Bounds from closed walks for the Hubbard model on a two-dimensional net with 8-rings and three sites per cell at n = 1

Spin-½ electrons move on an infinite two-dimensional lattice with sites A, B and C in each cell. Each cell's bonds, with the far end's cell offset in brackets, are of three types:
  α: A–B, C–A(0,1)
  β: B–C
  γ: A–A(1,1)
Coordination numbers are 4 for A, and 2 for B and C.

  H = −Σ_bonds t T_ij + Σ_sites U d_i,

with T_ij = Σ_σ (c†_iσ c_jσ + h.c.), n_i = n_i↑ + n_i↓ and d_i = n_i↑ n_i↓. Here t = 1 and U = 8. There is n = 1 electron per site, and e is the ground-state energy per site. What do closed walks prove about e and ⟨d⟩?

Bounds are rounded outwards (lower ones down, upper ones up). Gaps come from the printed bounds, as does the percentage after “at least”, which is rounded down.

The Langer–Mattis bound. The lattice is bipartite, so averaging over particle–hole conjugation makes every ⟨n_iσ⟩ = ½. Then b_iσ = (2n_i,−σ − 1)c_iσ has {b, b†} = 1 and ⟨{c, b†}⟩ = 0, so c and b obey Pauli's principle as two orbitals would. Since d = (c†b + b†c)/4 + n_σ/2, H is quadratic in them apart from U/4 per site, and a level ε of the hopping matrix gives the block [[ε, 1], [1, 0]] for each spin. Filling the negative levels gives
  e ≥ 2 − avg √(ε² + 4),
where avg is the mean over that matrix's spectrum. The Fermi sea in a staggered magnetic field ±Δ has ⟨d_i⟩ = ¼ − m_i², m_i being its staggered shift of ⟨n_i↑⟩. With |U|m² ≥ 2Δm − Δ²/|U|,
  e ≤ 2 + Δ²/8 − avg √(ε² + Δ²).

At wave vector k the levels solve ε³ + (2 cos(k₁ + k₂))ε² − 3ε + 2 cos k₂ − 2 cos(k₁ + k₂) = 0. Let w count the walks of j steps to each site. Then Σw², averaged over the start, is M_2j = avg ε^2j.
  From A, by j:
    1: 1 on A(−1,−1), C(0,−1), B, A(1,1). Σw² = 4.
    2: 4 on A; 1 on A(−2,−2), C(−1,−2), B(−1,−1), B(0,−1), C, C(1,0), B(1,1), A(2,2). Σw² = 24.
    3: 7 on A(−1,−1), A(1,1); 5 on C(0,−1), B; 1 on A(−3,−3), C(−2,−3), B(−2,−2), B(−1,−2), C(−1,−1), A(0,−1), A(0,1), B(1,0), C(1,1), C(2,1), B(2,2), A(3,3). Σw² = 160.
    4: 24 on A; 10 on A(−2,−2), A(2,2); 8 on 4 sites; 6 on B(0,−1), C; 2 on 4 sites; 1 on 12 sites. Σw² = 1132.
    5: 50 on A(−1,−1), A(1,1); 30 on C(0,−1), B; 13 on A(−3,−3), A(3,3); 11 on 6 sites; 10 on 4 sites; 3 on 4 sites; 2 on 4 sites; 1 on 12 sites. Σw² = 8328.
    6: 160 on A; 85 on A(−2,−2), A(2,2); 60 on 4 sites; 41 on B(0,−1), C; 26 on 4 sites; 16 on A(−4,−4), A(4,4); 14 on 8 sites; 12 on C(0,−2), B(0,1); 4 on 4 sites; 3 on 4 sites; 2 on 4 sites; 1 on 12 sites. Σw² = 63012.
  From B (and likewise C), by j:
    1: 1 on A, C. Σw² = 2.
    2: 2 on B; 1 on A(−1,−1), C(0,−1), A(0,1), A(1,1). Σw² = 8.
    3: 5 on A; 3 on C; 1 on A(−2,−2), C(−1,−2), B(−1,−1), A(−1,0), B(0,−1), B(0,1), C(1,0), B(1,1), A(1,2), A(2,2). Σw² = 44.
    4: 8 on A(−1,−1), B, A(1,1); 6 on C(0,−1), A(0,1); 2 on C(−1,−1), C(1,1); 1 on A(−3,−3), C(−2,−3), B(−2,−2), A(−2,−1), B(−1,−2), B(−1,0), A(0,−1), C(0,1), B(1,0), B(1,2), C(2,1), B(2,2), A(2,3), A(3,3). Σw² = 286.
    5: 30 on A; 14 on C; 11 on A(−2,−2), A(2,2); 10 on 4 sites; 9 on C(−1,−2), C(1,0); 7 on B(0,−1), B(0,1); 2 on 4 sites; 1 on 16 sites. Σw² = 2030.
    6: 60 on A(−1,−1), A(1,1); 44 on B; 41 on A(0,1); 37 on C(0,−1); 20 on C(−1,−1), C(1,1); 14 on 4 sites; 13 on B(−2,−2), B(2,2); 12 on 3 sites; 11 on 4 sites; 8 on C(0,1); 3 on A(−2,−3), A(2,1); 2 on 6 sites; 1 on 16 sites. Σw² = 15146.
So M_2 = (4 + 2 × 2)/3 = 8/3, M_4 = (24 + 2 × 8)/3 = 40/3, M_6 = (160 + 2 × 44)/3 = 248/3, M_8 = (1132 + 2 × 286)/3 = 568, M_10 = 12388/3 and M_12 = 93304/3.

In x = ε², the square root has negative even derivatives and positive odd ones. So Gauss's quadrature overestimates its mean, and Radau's, with an extra node at x = 0, underestimates it.
  One Gauss node, at M_2: e ≥ 2 − √(8/3 + 4) ≥ −0.5820.
  One Radau node, at M_4/M_2 = 5 with weight M_2²/M_4 = 8/15, and Δ = 3.7: 2 + 1.71125 − (7/15) × 3.7 − (8/15)√(5 + 13.69) gives e ≤ −0.3211.
More nodes are zeros of the orthogonal polynomials P_(j+1) = εP_j − a_j P_(j−1), with a_j = 8/3, 7/3, 18/7, 44/21, 1127/528, 10485/4048. Each sum is of weight × square root, and its bound is certified from unrounded values.
  Gauss, to M_6: 7x² − 53x + 48 = 0 at 1.05176 and 6.51967; 0.70466 × 2.24761 + 0.29534 × 3.24340 ≈ 2.54171, so e ≥ −0.5418.
  Radau, to M_8, Δ = 3.7: 3x² − 29x + 52 = 0 at 2.37818 and 7.28849; 0.28205 × 3.70000 + 0.52259 × 4.00851 + 0.19536 × 4.58023 ≈ 4.03319, so e ≤ −0.3219.
  Gauss, to M_10: 176x³ − 2077x² + 5895x − 2576 = 0 at 0.53231, 3.57266 and 7.69616; 0.49489 × 2.12892 + 0.35994 × 2.75185 + 0.14517 × 3.41996 ≈ 2.54056, so e ≥ −0.5406.
  Radau, to M_12, Δ = 3.7: 92x³ − 1324x² + 5385x − 5477 = 0 at 1.53395, 4.84192 and 8.01544; 0.21271 × 3.70000 + 0.44784 × 3.90179 + 0.23354 × 4.30487 + 0.10591 × 4.65891 ≈ 4.03319, so e ≤ −0.3219.
Walks of 16, 24 or 32 steps give −0.5406 ≤ e ≤ −0.3219, in <0.1 s. By Radau's rule the lower formula is at most −0.5405.

Anderson's bound instead spreads one cell of H − μN over equivalent terms of an operator h on the sites A00 B10 C10 A11 B11 A22, numbered from 1, and takes its lowest level over all particle numbers. Sites are named by position, so B10 is site B of cell (1,0). The best weights, at μ = 4, round to
  h = −1.45 T_34 − 0.55 T_45 − T_23 − (T_14 + T_46)/2 + 0.26(d_1 + d_6)/2 + 7.74 d_4 + 1.54 d_2 + 13.55 d_3 + 0.91 d_5 − 0.13(n_1 + n_6)/2 − 3.87 n_4 − 0.77 n_2 − 6.77 n_3 − 0.46 n_5.
With 0, 1, 2, … electrons the lowest levels are about 0.00, −7.51, −11.77, −12.63, −13.25, −13.416, −13.464, −13.416, −13.26, −12.64, −11.78, −7.52, 0.00. The proved minimum gives e ≥ [−13.4637 + 4 × 3]/3 = −0.4879.
Below, U varies, and the best bounds' gap is relative to |upper bound|.
U | Langer–Mattis | cluster | upper bound | gap
2 | −1.0410 | −1.1535 | −0.9210 | 13%
4 | −0.8087 | −0.8423 | −0.5892 | 37%
8 | −0.5406 | −0.4879 | −0.3219 | 52%
16 | −0.3114 | −0.2410 | −0.1650 | 46%
32 | −0.1636 | −0.1167 | −0.0831 | 40%
The cluster is better at U = 8, 16 and 32. At large U the two formulas tend to −(16/3)/|U| and −(8/3)/|U|.

At U = 8, a matrix-product state of bond dimension 120 on independent strips improves the upper bound to −0.3641, so at least 19% of the gap between the two 32-step bounds lies on the upper side. Thus −0.4879 ≤ e ≤ −0.3641. The lower bound comes from the cluster, as worked above. Since e is concave in U with slope ⟨d⟩, the chord to U = 16 gives ⟨d⟩ ≥ (−0.2410 + 0.3641)/8 ≥ 0.015, and that to U = 4 gives ⟨d⟩ ≤ (−0.3641 + 0.8087)/4 ≤ 0.112. Uncertified, the lower formula's slope is 0.047, and the best trial state has 0.039.